The scattering length of the tail 1/r⁷ − 1/r¹⁴ outside a hard core in the s wave, bounded by its Born series

In the continuum in three dimensions, H = −∇² + g v(r) (ħ = 1, mass ½), with v(r) = 1/r⁷ − 1/r¹⁴ outside a hard core at r = 1, where the wavefunction vanishes. At zero energy and ℓ = 0 the radial function R approaches 1 − a/r. How tightly do N Born terms confine a at g = 150 and g = −32, and what changes with ℓ = 1?

Bounds are rounded outwards (lower ones down, upper ones up), as is the limit on the eigenvalues x, but coefficients in formulas go to the nearest. Percentages, except shares of μ, come from the printed numbers.

Expand r R = Σ(−g)ⁿfₙ from the free solution f₀ = r − 1. Later orders are bounded and solve −fₙ₊₁″ = v fₙ with fₙ₊₁(1) = 0. Then a = 1 + m₀g − m₁g² + m₂g³ − …, with mₙ = fₙ₊₁(∞).

v f₀ = 1/r⁶ − 1/r⁷ − 1/r¹³ + 1/r¹⁴
f₁ = 133/8580 − 1/(20r⁴) + 1/(30r⁵) + 1/(132r¹¹) − 1/(156r¹²)
m₀ = 133/8580 ≈ 0.01550117
m₁ ≈ 0.0002435679, m₂ ≈ 4.398877×10⁻⁶, m₃ ≈ 8.092565×10⁻⁸, m₄ ≈ 1.493501×10⁻⁹, m₅ ≈ 2.757906×10⁻¹¹, m₆ ≈ 5.093328×10⁻¹³

These are moments of a positive measure μ on the eigenvalues x of the Birman–Schwinger kernel K = √v (−∇²)⁻¹ √v, and a − 1 = ∫ g dμ/(1 + gx). Here Tr K = 7/260 ≈ 0.026923 and Tr K² = 15239/42664050 ≈ 0.00035719, which exceeds each x², so 0 < x < 1/52. For g > −52, Jensen's inequality for dμ shows that 1 + (133g/8580)/(1 + 0.0157129g) is below a for repulsion and above it for attraction. For x dμ it gives a ≤ 1 + 133g/8580 − 0.000243568g²/(1 + 0.0180602g). For (1 − 52x)dμ, whose mean is (m₁ − 52m₂)/(m₀ − 52m₁) ≈ 0.00522859, it gives a ≥ 1 + 0.00389449g/(1 + 0.00522859g) + 0.0116067g/(1 + g/52). With m₀m₂ − m₁² ≈ 8.8624×10⁻⁹, m₀m₃ − m₁m₂ ≈ 1.8302×10⁻¹⁰ and m₁m₃ − m₂² ≈ 3.6078×10⁻¹³, the two-point Gauss rule sharpens the first formula to 1 + (133g/8580 + 0.0000765459g²)/(1 + 0.0206510g + 0.0000407088g²). Decimals are shown rounded, while these formulas, the Born sums and the bounds use unrounded ones. The tables use such rules for N moments, fixing nodes at the ends of the range as needed (Radau, Lobatto), and gaps are relative to a − 1 as found by direct integration.

At g = 150 the series diverges, its radius being below m₀/m₁ ≈ 63.64:
N | Born sum | lower | upper | gap
1 | 3.325 | 1.598 | 3.33 | 214%
2 | −2.155 | 1.692 | 1.915 | 28%
3 | 12.69 | 1.775 | 1.848 | 9.0%
4 | −28.28 | 1.8072 | 1.830 | 2.8%
5 | 85.14 | 1.8084 | 1.81109 | 0.33%
6 | −229.0 | 1.810626 | 1.81095 | 0.040%
7 | 641.2 | 1.810634 | 1.8106550 | 0.0026%
Direct integration (uncertified) gives 1.8106531, so the upper bound has 85% of the slack at N = 4.

At g = −32 the sector has no bound state, since 32 < 52:
N | Born sum | lower | upper | gap
1 | 0.5040 | −0.29 | 0.51 | 73%
2 | 0.2545 | −0.145 | 0.003 | 13%
3 | 0.1104 | −0.116 | −0.086 | 2.7%
4 | 0.02555 | −0.1033 | −0.09662 | 0.61%
5 | −0.02456 | −0.09742 | −0.096952 | 0.043%
6 | −0.05418 | −0.096982 | −0.09696407 | 0.0016%
Direct integration (uncertified) gives −0.09696427, so the four-term sum misses by 11% and the Gauss rule by 0.031%.

With ℓ = 1, R approaches r − a/r², r²R = Σ(−g)ⁿfₙ, f₀ = r³ − 1 and −fₙ₊₁″ + 2fₙ₊₁′/r = v fₙ with fₙ₊₁(1) = 0:
v f₀ = 1/r⁴ − 1/r⁷ − 1/r¹¹ + 1/r¹⁴
f₁ = 77/1080 − 1/(10r²) + 1/(40r⁵) + 1/(108r⁹) − 1/(180r¹²)
m₀ = 77/1080 ≈ 0.07129630
m₁ = 919277/1804420800, m₂ ≈ 5.730590×10⁻⁶, m₃ ≈ 6.806840×10⁻⁸
Now Tr K = 7/360 ≈ 0.019444 and Tr K² = 40229/257774400 ≈ 0.00015606, so 0 < x < 1/80. For g > −80, 1 + 0.0352499g/(1 + 0.00167032g) + 0.0360464g/(1 + g/80) ≤ a ≤ 1 + 77g/1080 − 0.000509458g²/(1 + 0.0112484g). At g = 150 that is 7.10 ≤ a ≤ 7.43, around the integrated 7.245, a gap of 5.3% instead of 9.0%. The Gauss rule 1 + (77g/1080 + 0.000415595g²)/(1 + 0.0129748g + 0.0000123360g²) gives a ≥ 7.217. Numerically, the largest x is 1/83.04 instead of 1/54.15, and its share of μ 54% instead of 83%.